Magnetization steps of spins 1 on a 10-site fragment of the face-centred cubic lattice

All 10 sites have spin s = 1. H = Σ J Sᵢ·Sⱼ over 21 bonds:
J = 1 on 1–2, 1–3, 1–4, 1–5, 2–3, 2–4, 2–7, 3–5, 3–7, 4–5, 4–6, 4–7, 4–8, 5–7, 5–8, 5–9, 6–8, 7–8, 7–10, 8–9, 8–10
Bound the lowest energy E(S) of each total spin. With M the total Sᶻ, which M are provably the ground state's in H − hM?

Bounds on E(S) are rounded outwards (lower ones down, upper ones up), and the largest ε is rounded up. Gaps, steps and percentages come from the printed numbers.

The polarized state has E(10) = 21×1 = 21. A magnon Σ uᵢS⁻ᵢ lowers this by ε if εuᵢ = Σⱼ J sⱼ(uᵢ − uⱼ). Here Σⱼ J sⱼ is 4 on {1,2,3}, 6 on {4,5,7,8} and 2 on {6,9,10}, which leads to ε(ε − 5)(ε² − 9ε + 12)(ε³ − 14ε² + 57ε − 63)² = 0. The largest ε is the top root of ε³ − 14ε² + 57ε − 63, just under 7.5689 (2-fold). With each spin split into 2s spins 1/2, magnons are bosons whose hard cores and SᶻSᶻ repulsion (J > 0) only raise the energy, so E(10 − k) ≥ 21 − 7.5689k, and ε is the saturation field.

For S = 2, split H − (5/3)M into solvable pieces, whose minima add up to a lower bound. S(A) sums the spins on the sites A, and a ⊗ b → c gives the sizes of two spins and of their sum. M′ is a piece's own M:
  (2/3) S₄·S₆ − (2/3)M′ is least at 1 ⊗ 1 → 0: (2/3)×(−2) − (2/3)×0 = −4/3; likewise S₅·S₉ and S₇·S₁₀
  (2/3) S₈·S(6,9,10) − (2/3)M′ is least at 1 ⊗ 3 → 2: (2/3)×(−4) − (2/3)×2 = −4
  (1/6) S(1,2,3)² − (1/3)M′ is least at spin 0: (1/6)×0 − (1/3)×0 = 0
  (1/3) S(1,2,4)² − (2/3)M′ is least at spin 0: (1/3)×0 − (2/3)×0 = 0; likewise S(1,3,5)² and S(2,3,7)²
  (1/6) S(1,4,5)² is least at spin 0: (1/6)×0 = 0; likewise S(2,4,7)² and S(3,5,7)²
  (1/6) S(4,6,8)² − (1/3)M′ is least at spin 0: (1/6)×0 − (1/3)×0 = 0; likewise S(5,8,9)² and S(7,8,10)²
  (1/3) S(4,5,7,8)² is least at spin 0: (1/3)×0 = 0
Bonds in several pieces get their full J: 2/3 + 1/3 = 1 on 1–2, 1–4, 4–5, 4–6, 4–8, 6–8 (and bonds equivalent by symmetry). The pieces' fields total 2×2/3 + 1/3 = 5/3 on 1…7, 9, 10; 2/3 + 3×1/3 = 5/3 on 8. Subtract the squares' s(s+1) terms, 47/3. The sum is −3×4/3 − 4 − 47/3 = −71/3, so at M = S, E(S) ≥ −71/3 + (5/3)S.

A moment bound minimizes ⟨H⟩ requiring only ⟨O†O⟩ ≥ 0 for spin polynomials O of a given degree (at degree 3, scalars and vectors on connected sites), and that S² acts as S(S+1) in the moments used. From degree 2 it also uses two facts about a sector's lowest state: ⟨[H, Sᵢ·Sⱼ×Sₖ]⟩ = 0, and ⟨[O, [H, O]]⟩ ≥ 0 for O = Σ c Sᵢ·Sⱼ. At S = 2 the sizes are 12 (<0.1 s), 216 (0.2 s) and 1525 (4 s) moments. Certified bounds on E(S), with the pieces retuned for each S:
S | multiplets | magnons ≥ | pieces ≥ | degree 1 ≥ | degree 2 ≥ | degree 3 ≥ | trial ≤
9 | 9 | 13.431 | 12.625 | 3.046 | 13.342 | 13.431 | 13.432
8 | 45 | 5.862 | 5.000 | −2.758 | 6.680 | 6.826 | 6.859
7 | 155 | −1.707 | −1.910 | −7.782 | 0.972 | 1.150 | 1.247
6 | 405 | −9.276 | −7.600 | −12.074 | −3.820 | −3.594 | −3.453
5 | 837 | −16.845 | −12.000 | −15.477 | −7.746 | −7.513 | −7.372
4 | 1398 | −24.414 | −15.715 | −17.955 | −10.814 | −10.586 | −10.468
3 | 1890 | −31.983 | −18.334 | −19.559 | −12.986 | −12.773 | −12.643
2 | 2025 | −39.552 | −20.334 | −20.381 | −14.290 | −14.067 | −13.965
1 | 1585 | −47.121 | −21.000 | −20.550 | −14.720 | −14.469 | −14.193
0 | 603 | −54.689 | −21.000 | −19.979 | −14.524 | −14.187 | −13.987

Relative to the spectrum's width, about 21 + 14.193 = 35.193, the worst gaps to the trial energies are 116% for magnons (at S = 0), 20% for pieces (at S = 0), 30% for degree 1 (at S = 9), 1.5% for degree 2 (at S = 0) and 0.78% for degree 3 (at S = 1).

M = S is lowest wherever its trial energy − hS is below the lower bound − hS′ of every other spin S′. That proves these steps below saturation:
  M = 1 between h = 0 and −14.067 + 14.193 = 0.126
  M = 2 between h = −13.965 + 14.469 = 0.504 and −12.773 + 13.965 = 1.192
  M = 3 between h = −12.643 + 14.067 = 1.424 and −10.586 + 12.643 = 2.057
  M = 4 between h = −10.468 + 12.773 = 2.305 and −7.513 + 10.468 = 2.955
  M = 5 between h = −7.372 + 10.586 = 3.214 and −3.594 + 7.372 = 3.778
  M = 6 between h = −3.453 + 7.513 = 4.06 and 1.15 + 3.453 = 4.603
  M = 7 between h = 1.247 + 3.594 = 4.841 and 6.826 − 1.247 = 5.579
  M = 8 between h = 6.859 − 1.15 = 5.709 and 13.431 − 6.859 = 6.572
  M = 9 between h = 13.432 − 6.826 = 6.606 and 21 − 13.432 = 7.568
The widest of these, at 9/10 of the full M, spans 13% of the saturation field. With the upper and lower bounds swapped, the same test shows that S = 0 is never lowest at any h ≥ 0.